A ground-state bootstrap for a spin-½ chain with XIX, XXZ and ZXX terms

Each site n ∈ ℤ has a spin ½, with Pauli matrices Xₙ, Yₙ, Zₙ, and

H = Σₙ [−XₙXₙ₊₂ − 0.5 (XₙXₙ₊₁Zₙ₊₂ + ZₙXₙ₊₁Xₙ₊₂)].

Without a trial state, bound ⟨XₙXₙ₊₂⟩ and the energy per site, e, in every translation-invariant ground state.

Bounds are rounded outwards (lower ones down, upper ones up). Widths and percentages come from the printed bounds.

A ground state is stationary and no local operator A can lower its energy, so ⟨[H, A]⟩ = 0 and ⟨A†[H, A]⟩ ≥ 0. Here

[H, Xₙ] = 2i(−0.5Xₙ₋₂Xₙ₋₁Yₙ − 0.5YₙXₙ₊₁Xₙ₊₂),
[H, Yₙ] = 2i(−Xₙ₋₂Zₙ − ZₙXₙ₊₂ + 0.5Xₙ₋₂Xₙ₋₁Xₙ − 0.5Zₙ₋₂Xₙ₋₁Zₙ − 0.5Xₙ₋₁ZₙZₙ₊₁ − 0.5Zₙ₋₁ZₙXₙ₊₁ + 0.5XₙXₙ₊₁Xₙ₊₂ − 0.5ZₙXₙ₊₁Zₙ₊₂),
[H, Zₙ] = 2i(Xₙ₋₂Yₙ + YₙXₙ₊₂ + 0.5Zₙ₋₂Xₙ₋₁Yₙ + 0.5Xₙ₋₁YₙZₙ₊₁ + 0.5Zₙ₋₁YₙXₙ₊₁ + 0.5YₙXₙ₊₁Zₙ₊₂).

A semidefinite program over locally translation-invariant density matrices on four spins gives only ⟨XₙXₙ₊₂⟩ ≥ −1. Each line adds one equation, or the real part of one inequality, rescaled and with its strings translated to the origin. It was picked for its gain and brevity, from up to 12 violated ones tried at that step. Its value at the previous optimum and the program's new bound follow. Any last steps that gained almost nothing are left out.
- A = X₁Z₂ + 3iZ₁Y₂: ⟨3Z₁Z₂ + 79X₁X₃ + 3Z₁Z₃ + 12X₁X₂Z₃ + 22Z₁X₂X₃ − 6X₁Z₃X₄ − 3X₁X₂X₃X₄ − 3Y₁Y₂X₃X₄ − 3Z₁X₂Z₃X₄⟩ ≥ 0 (was −82.00), and now ⟨XₙXₙ₊₂⟩ ≥ −0.333.
- A = X₁Y₂: ⟨Z₁Z₂ − X₁X₃ + Z₁Z₃ + 2X₁X₂Z₃ + 2X₁Z₂X₄ − X₁X₂X₃X₄ + X₁X₂Y₃Y₄ + X₁Z₂X₃Z₄⟩ = 0 (was 0.85), and now ⟨XₙXₙ₊₂⟩ ≥ −0.310.
- A = X₁Y₂ − 3iZ₁Z₂: ⟨3Z₁Z₂ + 79X₁X₃ + 3Z₁Z₃ + 22X₁X₂Z₃ + 14Z₁X₂X₃ − 6X₁Z₃X₄ − 3X₁X₂X₃X₄ + 3Y₁Y₂X₃X₄ − 3Z₁X₂Z₃X₄⟩ ≥ 0 (was −1.49), and now ⟨XₙXₙ₊₂⟩ ≥ −0.296.
- A = Y₁X₂: ⟨Z₁Z₂ − X₁X₃ + Z₁Z₃ + 2Z₁X₂X₃ + 2X₁Z₃X₄ − X₁X₂X₃X₄ + Y₁Y₂X₃X₄ + Z₁X₂Z₃X₄⟩ = 0 (was 0.34), and now ⟨XₙXₙ₊₂⟩ ≥ −0.294.

Starting afresh from ⟨XₙXₙ₊₂⟩ ≤ 1:
- A = X₁Y₂: ⟨Z₁Z₂ − X₁X₃ + Z₁Z₃ + 2X₁X₂Z₃ + 2X₁Z₂X₄ − X₁X₂X₃X₄ + X₁X₂Y₃Y₄ + X₁Z₂X₃Z₄⟩ = 0 (was −2.00), and still ⟨XₙXₙ₊₂⟩ ≤ 1.
- A = 3X₂ + X₁Z₂: ⟨3Z₁Z₂ − X₁X₃ + 3Z₁Z₃ − 6X₁X₂Z₃ − 10Z₁X₂X₃ + 6X₁Z₂X₄ + 3X₁X₂X₃X₄ + 3X₁X₂Y₃Y₄ + 3X₁Z₂X₃Z₄⟩ ≤ 0 (was 8.00), and now ⟨XₙXₙ₊₂⟩ ≤ 0.893.

Starting afresh from e ≤ 1.280:
- A = X₁X₂ + 2Y₁Y₂: ⟨16X₁X₃ + 5X₁X₂Z₃ + 5Z₁X₂X₃ − 2X₁X₂Z₄ − 2Z₁X₃X₄⟩ ≥ 0 (was −19.29), and now e ≤ 0.400.
- A = 2X₁X₂ − Y₁Y₂: ⟨4X₁X₃ + 5X₁X₂Z₃ + 5Z₁X₂X₃ + 2X₁X₂Z₄ + 2Z₁X₃X₄⟩ ≥ 0 (was −7.99), and now e ≤ 0.001.

The state may be averaged over complex conjugation and over the Pauli strings that commute with H, which settles many equations. With the remaining ones that fit the window (for single strings A within it), and the inequalities of all A on k adjacent spins, the bounds are as follows. Widths are those of e, relative to the estimate |e| ≈ 1.20124 from the trial state below.

spins | k | equations | ⟨XₙXₙ₊₂⟩ | e | width / |e| | time
3 | 1 | 0 | −0.708 to 1 | −1.415 to 0.001 | 118% | 0.05 s
4 | 2 | 2 | −0.278 to 0.886 | −1.367 to 0.001 | 114% | 0.08 s
5 | 3 | 4 | −0.025 to 0.875 | −1.211 to −0.368 | 70% | 0.3 s
6 | 4 | 18 | 0.157 to 0.868 | −1.2072 to −0.538 | 56% | 5 s

A matrix-product state of bond dimension 32 has ⟨XₙXₙ₊₂⟩ = 0.8629 and proves e ≤ −1.20124. On six spins:

conditions | ⟨XₙXₙ₊₂⟩
equations only | −1 to 0.875
equations, k = 1 | −0.389 to 0.875
equations, k = 2 | −0.218 to 0.875
equations, k = 3 | −0.012 to 0.873
equations, k = 4 | 0.157 to 0.868
e ≤ −1.20124 only | 0.804 to 0.897
equations, k = 4, e ≤ −1.20124 | 0.838 to 0.868

The interval from commutators, of width 0.711, is 7.6 times wider than the one from the trial energy, of width 0.093. On six spins positivity alone gives e ≥ −1.2072, and commutators add nothing to these digits. Without a trial state, the best bounds are 0.157 ≤ ⟨XₙXₙ₊₂⟩ ≤ 0.868 and −1.2072 ≤ e ≤ −0.538. They come from the first table's row for six spins. The programs' certificates are not printed.